From DQ towards DQG, one inequality at a time: FSiSi, (7e, 6o)

The model geometry is linear, with these bond lengths in Å: Si1–F 1.62; Si1–Si2 2.13. H is the Coulomb Hamiltonian of 7 electrons in the 6 natural orbitals of a ²B₁ CASSCF/cc-pVDZ solution, with 15 inner orbitals (11 a₁, 2 b₁, 2 b₂) kept full. This finite model is defined by its integrals in double precision, and its lower bounds say nothing about the continuum.

Orbitals (C2v labels; main atomic weights):
1 (b₂), 2 (b₁): F 2pπ
3 (b₂), 4 (b₁): π(Si1–Si2); Si2 3p 51%, Si1 3p 46%
5 (b₂): π*(Si1–Si2); Si1 3p 49%, Si2 3p 48%
6 (b₁): π*(Si1–Si2); Si1 3p 50%, Si2 3p 47%

The determinant Φ with occupations |222100⟩ and unpaired spins up lies at −677.2213 hartree. E is H's lowest doublet eigenvalue, in millihartree (mEh) from there, and −E will be called the correlation energy. Starting from the DQ lower bound, how much does each short violated inequality of type G buy?

Energy bounds are rounded outwards (lower ones down, upper ones up). The gaps and percentages that follow come from the printed numbers.

⟨H⟩ is linear in the one- and two-electron density matrices (the moments), so its minimum under conditions that every state obeys is a lower bound, here certified in interval arithmetic. The minimizing moments are called the optimum. With annihilators a, occupations n = a†a and their total N, ⟨B†B⟩ ≥ 0 for any linear combination B of monomials aa (D), a†a† (Q) or a†a (G). With S_z = S = 1/2, the sum rules are ⟨X(N↑ − 4)⟩ = ⟨X(N↓ − 3)⟩ = ⟨XS₊⟩ = 0 for X = 1 or a†a.

Full CI (105 ²B₁ functions) gives a state Ψ with the leading weights |222100⟩ 0.946, |220120⟩ 0.032, |221011⟩ 0.020, |220102⟩ 0.00050, |112111⟩ 0.00034, |202102⟩ 0.00023 and occupations 1.999, 1.999, 1.915, 0.980, 0.085, 0.023. Another doublet lies only about 2.2 mEh higher, so an optimum may resemble a mixture of states more than Ψ. Ψ proves E ≤ −28.347 and is numerically exact, so a lower bound's gap to that is its own slack. DQ gives E ≥ −65.8, a gap of 132% of the correlation energy, and DQG gives E ≥ −29.971 (5.7%, in 0.5 s). Each step below finds a few monomials that expose a violation in the last optimum, imposes the condition on all their combinations (a small block of its matrix), and minimizes again. Progress is given as a share of the way from DQ to DQG. Moments are uncertified, and those of the DQ optimum include the occupations 1.980, 1.984, 1.605, 1.173, 0.153, 0.105.

Step 1. The optimum violates G on orbitals 3, 4 [π(Si1–Si2)]. Take B₁ = a†₄↑a₃↓ and B₂ = a†₃↑a₄↓.
rounded mean of | Ψ | DQ
B₁†B₁ = n₃↓(1−n₄↑) = n₃↓ − n₃↓n₄↑ | 0.007 | 0.012
B₂†B₂ = (1−n₃↑)n₄↓ = n₄↓ − n₃↑n₄↓ | 0.000 | 0.007
B₁†B₂ = a†₃↓a₄↑a†₃↑a₄↓ = −a†₃↑a†₃↓a₄↓a₄↑ | 0.000 | 0.051
In the last column the cross term's size exceeds the Cauchy–Schwarz limit √(0.012×0.007) = 0.009. For B = B₁ − B₂, ⟨B†B⟩ = 0.012 + 0.007 − 2×0.051 = −0.083, against 0.007 in Ψ. Then E ≥ −65.1, up by 0.7, and 2.0% of the way.

Step 2. The optimum violates G on orbitals 3, 4 [π(Si1–Si2)] and 5, 6 [π*(Si1–Si2)]. Take B₁ = a†₆↑a₄↑, B₂ = a†₅↓a₃↓ and B₃ = a†₃↑a₅↑.
rounded mean of | Ψ | after step 1
B₁†B₁ = n₄↑(1−n₆↑) = n₄↑ − n₄↑n₆↑ | 0.978 | 0.924
B₂†B₂ = n₃↓(1−n₅↓) = n₃↓ − n₃↓n₅↓ | 0.954 | 0.695
B₃†B₃ = (1−n₃↑)n₅↑ = n₅↑ − n₃↑n₅↑ | 0.038 | 0.075
B₁†B₂ = a†₄↑a₆↑a†₅↓a₃↓ = −a†₄↑a†₅↓a₆↑a₃↓ | −0.015 | 0.000
B₁†B₃ = a†₄↑a₆↑a†₃↑a₅↑ = a†₃↑a†₄↑a₆↑a₅↑ | 0.079 | 0.263
B₂†B₃ = a†₃↓a₅↓a†₃↑a₅↑ = a†₃↑a†₃↓a₅↓a₅↑ | −0.173 | −0.233
For B = B₁ − B₂ − 3B₃, the last column gives ⟨B†B⟩ = 0.924 + 0.695 + 9×0.075 − 2×0.000 − 6×0.263 − 6×0.233 = −0.682, against 0.792 in Ψ. Then E ≥ −61.4, up by 3.7, and 12% of the way.

Step 3. The optimum violates G on orbitals 3, 4 [π(Si1–Si2)] and 5, 6 [π*(Si1–Si2)]. Take B₁ = a†₆↓a₄↓, B₂ = a†₃↑a₅↑ and B₃ = a†₄↑a₆↑.
rounded mean of | Ψ | after step 2
B₁†B₁ = n₄↓(1−n₆↓) = n₄↓ − n₄↓n₆↓ | 0.000 | 0.796
B₂†B₂ = (1−n₃↑)n₅↑ = n₅↑ − n₃↑n₅↑ | 0.038 | 0.083
B₃†B₃ = (1−n₄↑)n₆↑ = n₆↑ − n₄↑n₆↑ | 0.020 | 0.079
B₁†B₂ = a†₄↓a₆↓a†₃↑a₅↑ = a†₃↑a†₄↓a₆↓a₅↑ | 0.000 | 0.256
B₁†B₃ = a†₄↓a₆↓a†₄↑a₆↑ = a†₄↑a†₄↓a₆↓a₆↑ | 0.000 | −0.247
B₂†B₃ = a†₅↑a₃↑a†₄↑a₆↑ = −a†₄↑a†₅↑a₆↑a₃↑ | −0.020 | 0.007
For B = B₁ − 2B₂ + 2B₃, the last column gives ⟨B†B⟩ = 0.796 + 4×0.083 + 4×0.079 − 4×0.256 − 4×0.247 − 8×0.007 = −0.624, against 0.392 in Ψ. Then E ≥ −58.7, up by 2.7, and 20% of the way.

Step 4. The optimum violates G on orbitals 3, 4 [π(Si1–Si2)] and 5, 6 [π*(Si1–Si2)]. Take B₁ = a†₅↑a₃↑, B₂ = a†₅↓a₃↓ and B₃ = a†₄↑a₆↑.
rounded mean of | Ψ | after step 3
B₁†B₁ = n₃↑(1−n₅↑) = n₃↑ − n₃↑n₅↑ | 0.960 | 0.899
B₂†B₂ = n₃↓(1−n₅↓) = n₃↓ − n₃↓n₅↓ | 0.954 | 0.529
B₃†B₃ = (1−n₄↑)n₆↑ = n₆↑ − n₄↑n₆↑ | 0.020 | 0.073
B₁†B₂ = a†₃↑a₅↑a†₅↓a₃↓ = −a†₃↑a†₅↓a₅↑a₃↓ | 0.009 | −0.002
B₁†B₃ = a†₃↑a₅↑a†₄↑a₆↑ = a†₃↑a†₄↑a₆↑a₅↑ | 0.079 | 0.241
B₂†B₃ = a†₃↓a₅↓a†₄↑a₆↑ = a†₃↓a†₄↑a₆↑a₅↓ | 0.110 | 0.165
For B = B₁ + B₂ − 3B₃, the last column gives ⟨B†B⟩ = 0.899 + 0.529 + 9×0.073 − 2×0.002 − 6×0.241 − 6×0.165 = −0.355, against 0.978 in Ψ. Then E ≥ −56.3, up by 2.4, and 27% of the way.

Step 5. The optimum violates G on orbitals 3, 4 [π(Si1–Si2)] and 5, 6 [π*(Si1–Si2)]. Take B₁ = a†₅↑a₄↓, B₂ = a†₃↑a₆↓ and B₃ = a†₃↑a₄↓.
rounded mean of | Ψ | after step 4
B₁†B₁ = n₄↓(1−n₅↑) = n₄↓ − n₄↓n₅↑ | 0.000 | 0.329
B₂†B₂ = (1−n₃↑)n₆↓ = n₆↓ − n₃↑n₆↓ | 0.001 | 0.024
B₃†B₃ = (1−n₃↑)n₄↓ = n₄↓ − n₃↑n₄↓ | 0.000 | 0.011
B₁†B₂ = a†₄↓a₅↑a†₃↑a₆↓ = −a†₃↑a†₄↓a₆↓a₅↑ | 0.000 | −0.098
B₁†B₃ = −n₄↓a†₃↑a₅↑ | 0.000 | −0.074
B₂†B₃ = (1 − n₃↑)a†₆↓a₄↓ | 0.000 | −0.011
For B = B₁ + 2B₂ + 2B₃, the last column gives ⟨B†B⟩ = 0.329 + 4×0.024 + 4×0.011 − 4×0.098 − 4×0.074 − 8×0.011 = −0.307, against 0.004 in Ψ. Then E ≥ −56.2, up by 0.1, and 27% of the way.

Step 6. The optimum violates G on orbitals 3, 4 [π(Si1–Si2)] and 5, 6 [π*(Si1–Si2)]. Take B₁ = a†₆↑a₃↓, B₂ = a†₄↑a₅↓ and B₃ = a†₄↑a₃↓.
rounded mean of | Ψ | after step 5
B₁†B₁ = n₃↓(1−n₆↑) = n₃↓ − n₃↓n₆↑ | 0.947 | 0.555
B₂†B₂ = (1−n₄↑)n₅↓ = n₅↓ − n₄↑n₅↓ | 0.013 | 0.043
B₃†B₃ = n₃↓(1−n₄↑) = n₃↓ − n₃↓n₄↑ | 0.007 | 0.004
B₁†B₂ = a†₃↓a₆↑a†₄↑a₅↓ = −a†₃↓a†₄↑a₆↑a₅↓ | −0.110 | −0.154
B₁†B₃ = −n₃↓a†₄↑a₆↑ | −0.001 | −0.075
B₂†B₃ = (1 − n₄↑)a†₅↓a₃↓ | 0.000 | −0.014
For B = B₁ + 2B₂ + 2B₃, the last column gives ⟨B†B⟩ = 0.555 + 4×0.043 + 4×0.004 − 4×0.154 − 4×0.075 − 8×0.014 = −0.285, against 0.583 in Ψ. Then E ≥ −56.1, up by 0.1, and 27% of the way.

Step 7. The optimum violates G on orbitals 3, 4 [π(Si1–Si2)] and 5, 6 [π*(Si1–Si2)]. Take B₁ = a†₅↓a₃↓, B₂ = a†₃↑a₅↑ and B₃ = a†₄↑a₆↑.
rounded mean of | Ψ | after step 6
B₁†B₁ = n₃↓(1−n₅↓) = n₃↓ − n₃↓n₅↓ | 0.954 | 0.575
B₂†B₂ = (1−n₃↑)n₅↑ = n₅↑ − n₃↑n₅↑ | 0.038 | 0.099
B₃†B₃ = (1−n₄↑)n₆↑ = n₆↑ − n₄↑n₆↑ | 0.020 | 0.093
B₁†B₂ = a†₃↓a₅↓a†₃↑a₅↑ = a†₃↑a†₃↓a₅↓a₅↑ | −0.173 | −0.165
B₁†B₃ = a†₃↓a₅↓a†₄↑a₆↑ = a†₃↓a†₄↑a₆↑a₅↓ | 0.110 | 0.152
B₂†B₃ = a†₅↑a₃↑a†₄↑a₆↑ = −a†₄↑a†₅↑a₆↑a₃↑ | −0.020 | 0.041
For B = B₁ + 2B₂ − 2B₃, the last column gives ⟨B†B⟩ = 0.575 + 4×0.099 + 4×0.093 − 4×0.165 − 4×0.152 − 8×0.041 = −0.253, against 0.214 in Ψ. Then E ≥ −55.9, up by 0.2, and 28% of the way.

Step 8. The optimum violates G on orbitals 3, 4 [π(Si1–Si2)] and 5, 6 [π*(Si1–Si2)]. Take B₁ = a†₆↑a₄↑, B₂ = a†₃↑a₅↑ and B₃ = a†₄↓a₆↓.
rounded mean of | Ψ | after step 7
B₁†B₁ = n₄↑(1−n₆↑) = n₄↑ − n₄↑n₆↑ | 0.978 | 0.905
B₂†B₂ = (1−n₃↑)n₅↑ = n₅↑ − n₃↑n₅↑ | 0.038 | 0.099
B₃†B₃ = (1−n₄↓)n₆↓ = n₆↓ − n₄↓n₆↓ | 0.002 | 0.042
B₁†B₂ = a†₄↑a₆↑a†₃↑a₅↑ = a†₃↑a†₄↑a₆↑a₅↑ | 0.079 | 0.237
B₁†B₃ = a†₄↑a₆↑a†₄↓a₆↓ = a†₄↑a†₄↓a₆↓a₆↑ | 0.000 | −0.129
B₂†B₃ = a†₅↑a₃↑a†₄↓a₆↓ = −a†₄↓a†₅↑a₆↓a₃↑ | 0.000 | 0.014
For B = B₁ − 2B₂ + 2B₃, the last column gives ⟨B†B⟩ = 0.905 + 4×0.099 + 4×0.042 − 4×0.237 − 4×0.129 − 8×0.014 = −0.107, against 0.822 in Ψ. Then E ≥ −55.6, up by 0.3, and 28% of the way.

Step 9. The optimum violates G on orbitals 3, 4 [π(Si1–Si2)] and 5, 6 [π*(Si1–Si2)]. Take B₁ = a†₅↑a₃↑, B₂ = a†₄↑a₆↑ and B₃ = a†₃↓a₅↓.
rounded mean of | Ψ | after step 8
B₁†B₁ = n₃↑(1−n₅↑) = n₃↑ − n₃↑n₅↑ | 0.960 | 0.907
B₂†B₂ = (1−n₄↑)n₆↑ = n₆↑ − n₄↑n₆↑ | 0.020 | 0.086
B₃†B₃ = (1−n₃↓)n₅↓ = n₅↓ − n₃↓n₅↓ | 0.045 | 0.041
B₁†B₂ = a†₃↑a₅↑a†₄↑a₆↑ = a†₃↑a†₄↑a₆↑a₅↑ | 0.079 | 0.219
B₁†B₃ = a†₃↑a₅↑a†₃↓a₅↓ = a†₃↑a†₃↓a₅↓a₅↑ | −0.173 | −0.141
B₂†B₃ = a†₆↑a₄↑a†₃↓a₅↓ = −a†₃↓a†₆↑a₅↓a₄↑ | −0.015 | 0.006
For B = B₁ − 2B₂ + 2B₃, the last column gives ⟨B†B⟩ = 0.907 + 4×0.086 + 4×0.041 − 4×0.219 − 4×0.141 − 8×0.006 = −0.073, against 0.332 in Ψ. Then E ≥ −55.2, up by 0.4, and 30% of the way.

Step 10. The optimum violates G on orbitals 5, 6 [π*(Si1–Si2)]. Take B₁ = a†₆↑a₅↓ and B₂ = a†₅↑a₆↓.
rounded mean of | Ψ | after step 9
B₁†B₁ = n₅↓(1−n₆↑) = n₅↓ − n₅↓n₆↑ | 0.032 | 0.002
B₂†B₂ = (1−n₅↑)n₆↓ = n₆↓ − n₅↑n₆↓ | 0.001 | 0.001
B₁†B₂ = a†₅↓a₆↑a†₅↑a₆↓ = −a†₅↑a†₅↓a₆↓a₆↑ | −0.004 | −0.009
In the last column the cross term's size exceeds the Cauchy–Schwarz limit √(0.002×0.001) = 0.001. For B = B₁ + B₂, ⟨B†B⟩ = 0.002 + 0.001 − 2×0.009 = −0.015, against 0.025 in Ψ. Then E ≥ −55.1, up by 0.1, and 30% of the way.

Some later steps, taken in the same way:
step | type | the block's lowest eigenvalue | E ≥ | of the way | gap over −E
15 | G | −0.0024 | −54.8 | 31% | 93%
20 | G | −0.0011 | −54.8 | 31% | 93%
30 | G | −0.00091 | −54.7 | 31% | 93%
40 | G | −0.00045 | −54.7 | 31% | 93%

At step 10, withdrawing the block of step 1, 2, 3, 4, 5, 6, 7, 8, 9 or 10 would cost 1.3, 0.1, 2.0, 0.4, under 0.1, under 0.1, 0.3, 0.3, 0.5 or 0.1 mEh. After step 40, the whole matrix still has an eigenvalue of −0.12 in G.